Extended Bose–Hubbard model on the two-leg ladder at filling 1

Each site of the infinite two-leg ladder holds any number of bosons, n = b†b. A site has 2 leg bonds and 1 rung bond.
H = −Σ_leg K_ij − ½ Σ_rung K_ij + 4 Σ_leg n_i n_j + 2 Σ_rung n_i n_j + Σ u_i, with K_ij = b_i†b_j + h.c. and u = 6n(n − 1).
Bound e, the lowest energy per site at mean density ⟨n⟩ = 1.

Bounds and percentage ranges are rounded outwards (lower ends down, upper ends up). Gaps and other percentages come from the printed numbers.

Anderson's bound writes H as a sum of overlapping cluster Hamiltonians h, each at least its lowest level. A chemical potential handles the density: replacing u by v = u − 8.4n shifts e by −8.4. Each h conserves N = Σ n, so small N can be diagonalized (levels at or near the minimum are rounded down, to certified floors). For the tail of large N, h is bounded by a sum of one-site floors, since ±K_ij ≤ n_i + n_j, and n_i n_j ≥ 0.
A leg bond has h = −K₁₂ + 4n₁n₂ + 0.4(v₁ + v₂). On |1, 1⟩, |2, 0⟩ (symmetrized) it is [−2.72, −2; −2, −1.92]. For N = 0…4 the lowest levels are 0, −4.3601, −4.3597, 0.022, 8.79. For whole n the floor is 2.4n² − 6.76n ≥ 5n − 13.92 on each end, so h ≥ 5N − 27.84, which is at least −2.84 from N = 5 on.
A rung bond has 1/2 times the h of a leg bond.
So e ≥ 8.4 − 4.3601 + 1/2 × (−2.1801) ≥ 2.949.

For the star of bonds around a site, let h be 0.75u − 8.75n at the centre, plus the mean of 0.22u − 4.62n − K + 4n n_centre over its 2 leg neighbours, plus 0.03u − 0.97n − 0.25K + n n_centre for its rung neighbour. For N = 0…6 the lowest levels are 0, −8.835, −9.979, −10.1268, −10.118, −9.916, −9.674, and none is below −9.447 from there to N = 21. For whole n the floor is 4.5n² − 14.5n ≥ 3n − 17 on the centre, 0.66n² − 3.47n ≥ 3n − 15.85 on each of 2 tips and 0.18n² − 1.4n ≥ 3n − 26.88 on one tip, so h ≥ 3N − 75.58, which is at least −9.58 from N = 22 on. The stars add up to H with u replaced by u − 14.34n, so e ≥ 14.34 − 10.1268 ≥ 4.213.

Trial states bound e from above. The best Gutzwiller product of one-site states that was found has probabilities P(0), P(1), … ≈ 0.050, 0.900, 0.050, <0.001, … with |⟨b⟩| = 0.52. From its unrounded amplitudes, on-site energy 0.609, neighbours' interaction 5 and hopping −0.6739 give e ≤ 4.936. Products of clusters of 2 sites, holding 1/2 of the leg bonds, give 4.743. A pair gas starts from n = 1 everywhere, with energy 5. Exciting a bond to (|2, 0⟩ + |0, 2⟩)/√2 costs Δ = 8 and 10, with matrix element τ = 2 and 1 on leg and rung bonds. Let ψ be the square root of a distribution that excites disjoint bonds with weight y² each, y = 0.21 and 0.085. As ψ ≥ 0 and no off-diagonal element of H is positive, other hops can be dropped, and a bond that is excited with probability w adds at most w(Δ − 2τ/y). The monomer–dimer recursion gives w ≥ 0.03855 and 0.006109. With 1 and 1/2 bonds per site that adds at most −0.467, so e ≤ 4.533. Matrix-product states of bond dimension 2, 4, 8 and 12 give 4.780, 4.581, 4.453 and 4.438.

In the table, a cluster's bonds first have equal weights within a class, each with its share of its ends. Then each u, n, K_ij and n_i n_j gets its own weight. The chemical potential is optimized for every entry. Sectors up to the listed N are certified one by one, on symmetric states, which hold the lowest level by Perron–Frobenius. A double star is a bond and every bond that touches it. 'With all neighbours' adds every adjacent site, and all bonds among them. An asterisk means that the tail's floor is reached, so a higher N could do better. Gaps from the reweighted bounds to 4.438 are relative to T = 1.16, the size of the hopping energy in the matrix-product state.
clusters | sites | N ≤ | states in the largest sector | e ≥ (equal) | e ≥ (reweighted) | gap | seconds
bonds | 2, 2 | 24 | 13 | 2.950 | 2.950 | 128% | 0.2
stars | 4 | 21 | 1078 | 4.089 | 4.222* | 19% | 2
4-rings | 4 | 10 | 76 | 3.660 | 3.660 | 67% | 0.06
double stars | 6, 6 | 23 | 49140 | 4.159 | 4.282* | 13% | 52
two 4-rings on one bond | 6 | 31 | 94656 | 4.165 | 4.283 | 13% | 140
bonds with all neighbours | 6, 6 | 23 | 49140 | 4.140 | 4.299* | 12% | 53

For the bonds with all neighbours, leaving the weights of n, of u or of the bonds unoptimized gives 4.253, 4.172 or 4.167. With all weights free, also making equivalent sites agree on every P(n) up to n = 4 gives 4.323. Thus 4.323 ≤ e ≤ 4.438, and the Gutzwiller bound is too high by 42% to 53% of T.

With the hopping scaled by s, using reweighted stars:
s | e ≥ | Gutzwiller e ≤ | its largest |⟨b⟩|
1/4 | 4.958 (limited by the tail) | 5.000 | 0
1/2 | 4.823 | 5.000 | 0
3/4 | 4.577 | 5.000 | 0
5/4 | 3.797 (limited by the tail) | 4.694 | 0.69
3/2 | 3.317 (limited by the tail) | 4.351 | 0.78
2 | 2.268 | 3.502 | 0.86
As e is concave in s, the true hopping energy at s = 1 is at least (2.268 − 4.438)/1 = −2.17 and at most (4.438 − 4.823)/0.5 = −0.77.